Three lower bounds compared for a sum of exponentials

(a) A particle in three dimensions has H = −∇² + V with V = −8e^(−r) + e^(−3r) (ħ²/2m = 1). E₀ is its lowest energy. Bound E₀ by a solvable potential, by a factorization and by Temple's inequality.
(b) As in (a), with V = −8e^(−r) + 16e^(−3r).

Bounds are rounded outwards (lower ones down, upper ones up), and energy variances are rounded up. Gaps, percentages and ratios of misses come from the rounded numbers as printed.

(a) The ground state has no node, so work among s states. On u = rψ, with u(0) = 0, H acts as −u″ + Vu. Put z = 1 − e^(−r) ∈ (0, 1), so that z′ = 1 − z and V = −7 + 5z + 3z² − z³.

The Hulthén potential V₀ = −2/z has levels eₙ = −(2 + (n + 1)²)²/(2n + 2)² while (n + 1)² < 2, and a continuum from −2. Since
  z(V − V₀ − 1/10) = 2 − 71z/10 + 5z² + 3z³ − z⁴ = (z − 1/2)²[z(2 − z) + 24/5] + (49/20)(z − 4/7)² ≥ 0
min–max gives E₀ ≥ −9/4 + 1/10 = −43/20.

For real W(r), integrating ‖u′ + Wu‖² by parts gives H = A†A + U, with A = d/dr + W and U = V + W′ − W² (it is enough to treat u that vanish near r = 0). As A†A ≥ 0, E₀ ≥ inf U, and a number lies under U if the difference can be written with no negative term. With W = a/z + bz, U = −(a² + a)/z² + a/z − 2ab + b − 7 + (5 − b)z + (3 − b²)z² − z³, and inf U is largest near a = −0.732 and b = 2.02. For W = 2z − 7/(10z),
  W′ = 7/(10z²) − 7/(10z) + 2 − 2z and W² = 49/(100z²) − 14/5 + 4z²
  U = 21/(100z²) − 7/(10z) − 11/5 + 3z − z² − z³
  z²(U + 17/10) = 21/100 − 7z/10 − z²/2 + 3z³ − z⁴ − z⁵ = (z − 2/5)²[(1 − z)(27/25 + 14z/5 + z²) + 19/3500] + (11/140)(z − 17/25)² ≥ 0
so E₀ ≥ −17/10 = −1.7.

Let E₁ be the bottom of the rest of the spectrum in this sector. The Hulthén potential V₀ = −5/z has levels eₙ = −(5 + (n + 1)²)²/(2n + 2)² while (n + 1)² < 5, and a continuum from −5. Since
  z(V − V₀ − 37/8) = 5 − 93z/8 + 5z² + 3z³ − z⁴ = z(z − 3/4)²(3/2 − z) + (125/16)(z − 4/5)² + z/32 ≥ 0
min–max gives E₁ ≥ −81/16 + 37/8 = −7/16 > −1/2. If E₁ ≥ ρ, then (H − E₀)(H − ρ) ≥ 0, so a state of mean energy η < ρ and variance σ² gives Temple's bounds η − σ²/(ρ − η) ≤ E₀ ≤ η.

For u = (1 + 5z/3)φ with φ = z e^(−r), (H + 1)u = (−1/(3z) + 20/3 − 20z + 34z²/3 + 4z³ − 5z⁴/3)φ. Averaging over the normalized φ², ⟨zⁿ⁺¹⟩/⟨zⁿ⟩ = (n + 3)/(n + 5), so ⟨1/z²⟩ = 6, ⟨1/z⟩ = 2, ⟨z⟩ = 3/5, ⟨z²⟩ = 2/5, ⟨z³⟩ = 2/7, ⟨z⁴⟩ = 3/14, ⟨z⁵⟩ = 1/6, ⟨z⁶⟩ = 2/15, ⟨z⁷⟩ = 6/55 and ⟨z⁸⟩ = 1/11. Then
  ‖u‖² = ⟨1 + 10z/3 + 25z²/9⟩ = 1 + 2 + 10/9 = 37/9
  (u, (H + 1)u) = ⟨−1/(3z) + 55/9 − 80z/9 − 22z² + 206z³/9 + 5z⁴ − 25z⁵/9⟩ = −2/3 + 55/9 − 16/3 − 44/5 + 412/63 + 15/14 − 25/54 = −208/135
  ‖(H + 1)u‖² = ⟨1/(9z²) − 40/(9z) + 520/9 − 2468z/9 + 4936z²/9 − 3590z³/9 − 484z⁴/9 + 472z⁵/3 − 196z⁶/9 − 40z⁷/3 + 25z⁸/9⟩ = 2/3 − 80/9 + 520/9 − 2468/15 + 9872/45 − 7180/63 − 242/21 + 236/9 − 392/135 − 16/11 + 25/99 = 10649/10395
so η = −1 + (−208/135)/(37/9) = −763/555 and σ² = (10649/10395)/(37/9) − (208/555)² < 0.109. Thus E₀ ≥ −763/555 − 0.109/(−1/2 + 763/555) > −1.500.

So −1.500 ≤ E₀ ≤ −1.374, a gap of 9.1% of the binding energy. Numerically (uncertified) E₀ ≈ −1.3843. On the same scale the lower bounds −2.150, −1.700 and −1.500 miss it by 55%, 23% and 8.4%, and the upper by 0.74%. Here Temple's inequality comes 0.3157/0.1157 ≈ 2.7 times closer than the factorization.

(b) Put z = 1 − e^(−r) ∈ (0, 1), so that z′ = 1 − z and V = 8 − 40z + 48z² − 16z³.

The Hulthén potential V₀ = −2/z has levels eₙ = −(2 + (n + 1)²)²/(2n + 2)² while (n + 1)² < 2, and a continuum from −2. Since
  z(V − V₀ − 4/5) = 2 + 36z/5 − 40z² + 48z³ − 16z⁴ = z(z − 3/4)²(24 − 16z) + 5(z − 63/100)² + 31/2000 ≥ 0
min–max gives E₀ ≥ −9/4 + 4/5 = −29/20.

With W = a/z + b + kz, U = −(a² + a)/z² + (a − 2ab)/z − 2ak − b² + k + 8 − (2bk + k + 40)z + (48 − k²)z² − 16z³, and inf U is largest near a = −0.873, b = −0.787 and k = 2.53. For W = −13/(15z) − 4/5 + 38z/15,
  W′ = 13/(15z²) − 13/(15z) + 38/15 − 38z/15 and W² = 169/(225z²) + 104/(75z) − 844/225 − 304z/75 + 1444z²/225
  U = 26/(225z²) − 169/(75z) + 3214/225 − 962z/25 + 9356z²/225 − 16z³
  z²(U + 169/225) = 26/225 − 169z/75 + 3383z²/225 − 962z³/25 + 9356z⁴/225 − 16z⁵ = (1 − z)[16(z² − 1439z/1800 + 1/12)² + (4/2025)(z − 3/2)² + 679z²/202500] ≥ 0
so E₀ ≥ −169/225 > −0.752.

The Hulthén potential V₀ = −5/z has levels eₙ = −(5 + (n + 1)²)²/(2n + 2)² while (n + 1)² < 5, and a continuum from −5. Since
  z(V − V₀ − 71/15) = 5 + 49z/15 − 40z² + 48z³ − 16z⁴ = (z − 17/20)²[z(104/5 − 16z) + 173/25] + 3/10000 + z/375 ≥ 0
min–max gives E₁ ≥ −81/16 + 71/15 = −79/240 > −1/3.

For u = (1 + 2z)φ with φ = z e^(−r/2), (H + 1)u = (−2/z + 91/4 − 69z/2 − 32z² + 80z³ − 32z⁴)φ. Averaging over the normalized φ², ⟨zⁿ⁺¹⟩/⟨zⁿ⟩ = (n + 3)/(n + 4), so ⟨1/z²⟩ = 3, ⟨1/z⟩ = 3/2, ⟨z⟩ = 3/4, ⟨z²⟩ = 3/5, ⟨z³⟩ = 1/2, ⟨z⁴⟩ = 3/7, ⟨z⁵⟩ = 3/8, ⟨z⁶⟩ = 1/3, ⟨z⁷⟩ = 3/10 and ⟨z⁸⟩ = 3/11. Then
  ‖u‖² = ⟨1 + 4z + 4z²⟩ = 1 + 3 + 12/5 = 32/5
  (u, (H + 1)u) = ⟨−2/z + 75/4 + 11z − 101z² + 16z³ + 128z⁴ − 64z⁵⟩ = −3 + 75/4 + 33/4 − 303/5 + 8 + 384/7 − 24 = 79/35
  ‖(H + 1)u‖² = ⟨4/z² − 91/z + 10489/16 − 5767z/4 − 2343z²/4 + 5976z³ − 5952z⁴ − 2912z⁵ + 8448z⁶ − 5120z⁷ + 1024z⁸⟩ = 12 − 273/2 + 10489/16 − 17301/16 − 7029/20 + 2988 − 17856/7 − 1092 + 2816 − 1536 + 3072/11 = 2091/770
so η = −1 + (79/35)/(32/5) = −145/224 and σ² = (2091/770)/(32/5) − (79/224)² < 0.3. Thus E₀ ≥ −145/224 − 0.3/(−1/3 + 145/224) > −1.603.

So −0.752 ≤ E₀ ≤ −0.647, a gap of 15% of the binding energy. Numerically (uncertified) E₀ ≈ −0.6940. On the same scale the lower bounds −1.450, −0.752 and −1.603 miss it by 109%, 8.4% and 131%, and the upper by 6.8%. Here the factorization comes 0.756/0.058 ≈ 13 times closer than the solvable potential.